A two-dimensional donor in a disc with a magnetic field and a Robin wall: local-energy bounds

In effective atomic units, H = ½(−i∇ + A)² − 1/r acts in the 2D continuum region r < 1, with ∂ψ/∂r = −0.25ψ at r = 1. The vector potential A_φ = 4r describes a uniform field B = 8. States go as e^(imφ). Bound E, the lowest level with m = 0, from both sides. Levels are counted within that sector.

Bounds are rounded outwards (lower ones down, upper ones up). Gaps come from the printed numbers.

Here ½(m/r + A_φ)² = 8r².

Put r = x and write the radial function as f(x). On 0 < x < 1,
  Hf = [−x f″ − f′ − (2 − 16x³)f]/(2x).
The boundary condition is f′(1) = −(1/4)f(1). If f > 0 inside, E lies between the extremes of the local energy e = Hf/f (Barta). For e to stay finite, f needs f′(0) = −2f(0) (the cusp).

For f = a₀ + a₁x + a₂x² that means 2a₀ + a₁ = 0 and a₀ + 5a₁ + 9a₂ = 0, so f = 1 − 2x + x². It has a multiple zero at an end, and gives no two-sided bound.

Degree 3 allows:
  f = 36 − 72x + 49x² − 9x³,
  f′ = −72 + 98x − 27x²,
  f″ = 98 − 54x,
  2x·Hf = −52x − 17x² + 594x³ − 1152x⁴ + 784x⁵ − 144x⁶,
  e = (−52 − 17x + 594x² − 1152x³ + 784x⁴ − 144x⁵)/(72 − 144x + 98x² − 18x³).
Expand both polynomials in x^j(1 − x)^(5 − j):
j | numerator | denominator | ratio
0 | −52 | 72 | −0.72
1 | −277 | 216 | −1.28
2 | 6 | 242 | 0.02
3 | 8 | 132 | 0.06
4 | −66 | 42 | −1.57
5 | 13 | 8 | 1.63
The denominators are positive, so f has no other zero and e is a weighted mean of the ratios. Rows 4 and 5, rounded outwards, prove −1.58 ≤ E ≤ 1.63. Subdivision sharpens that to −0.86 ≤ E ≤ 1.63, with e least near x = 0.16.

Degree 6 does better:
  f = 43 − 86x + 54x² − 11x³ + 20x⁴ − 26x⁵ + 10x⁶,
  f′ = −86 + 108x − 33x² + 80x³ − 130x⁴ + 60x⁵,
  f″ = 108 − 66x + 240x² − 520x³ + 300x⁴,
  2x·Hf = −44x − 9x² + 390x³ − 766x⁴ + 556x⁵ − 196x⁶ + 320x⁷ − 416x⁸ + 160x⁹,
  e = (−44 − 9x + 390x² − 766x³ + 556x⁴ − 196x⁵ + 320x⁶ − 416x⁷ + 160x⁸)/(86 − 172x + 108x² − 22x³ + 40x⁴ − 52x⁵ + 20x⁶).
Expand both polynomials in x^j(1 − x)^(8 − j):
j | numerator | denominator | ratio
0 | −44 | 86 | −0.512
1 | −361 | 516 | −0.700
2 | −905 | 1312 | −0.690
3 | −1079 | 1830 | −0.590
4 | −819 | 1550 | −0.528
5 | −611 | 844 | −0.724
6 | −163 | 300 | −0.543
7 | −45 | 66 | −0.682
8 | −5 | 8 | −0.625
Rows 5 and 0, rounded outwards, prove −0.724 ≤ E ≤ −0.511. Subdivision sharpens that to −0.644 ≤ E ≤ −0.511, with e least near x = 0.28.

The next level in the sector is Δ ≈ 8.03 higher. Polynomials fitted to flatten e about a numerical solution's energy, checked exactly, give:
degree | lower | upper | gap/Δ | seconds
4 | −0.93 | −0.29 | 0.080 | 0.007
6 | −0.638 | −0.606 | 0.0040 | 0.01
8 | −0.6252 | −0.6220 | 4.0e-4 | 0.01
10 | −0.623638 | −0.623619 | 2.4e-6 | 0.02
13 | −0.62362887 | −0.62362860 | 3.4e-8 | 0.03

At E ≈ −0.6236 the eigenfunction's series begins 1 − 2x + 1.31x² − 0.569x³ + 1.17x⁴ − 1.40x⁵, and f/43 begins 1 − 2x + 1.26x² − 0.256x³ + 0.465x⁴ − 0.605x⁵. The printed f of degree 6 has ⟨r⟩ ≈ 0.3533, against 0.3534 for the eigenfunction (both uncertified). Its bounds are 0.017 Δ apart, while its mean energy is only 8.1e-7 Δ above E (from unrounded values).

The sector's lowest level of H + g/r is concave in g, with slope ⟨1/r⟩. Local-energy bounds put it above −0.120 at g = 0.1, above −1.156 at g = −0.1 and below −0.623 at g = 0. The two chords give 5.03 ≤ ⟨1/r⟩ ≤ 5.33.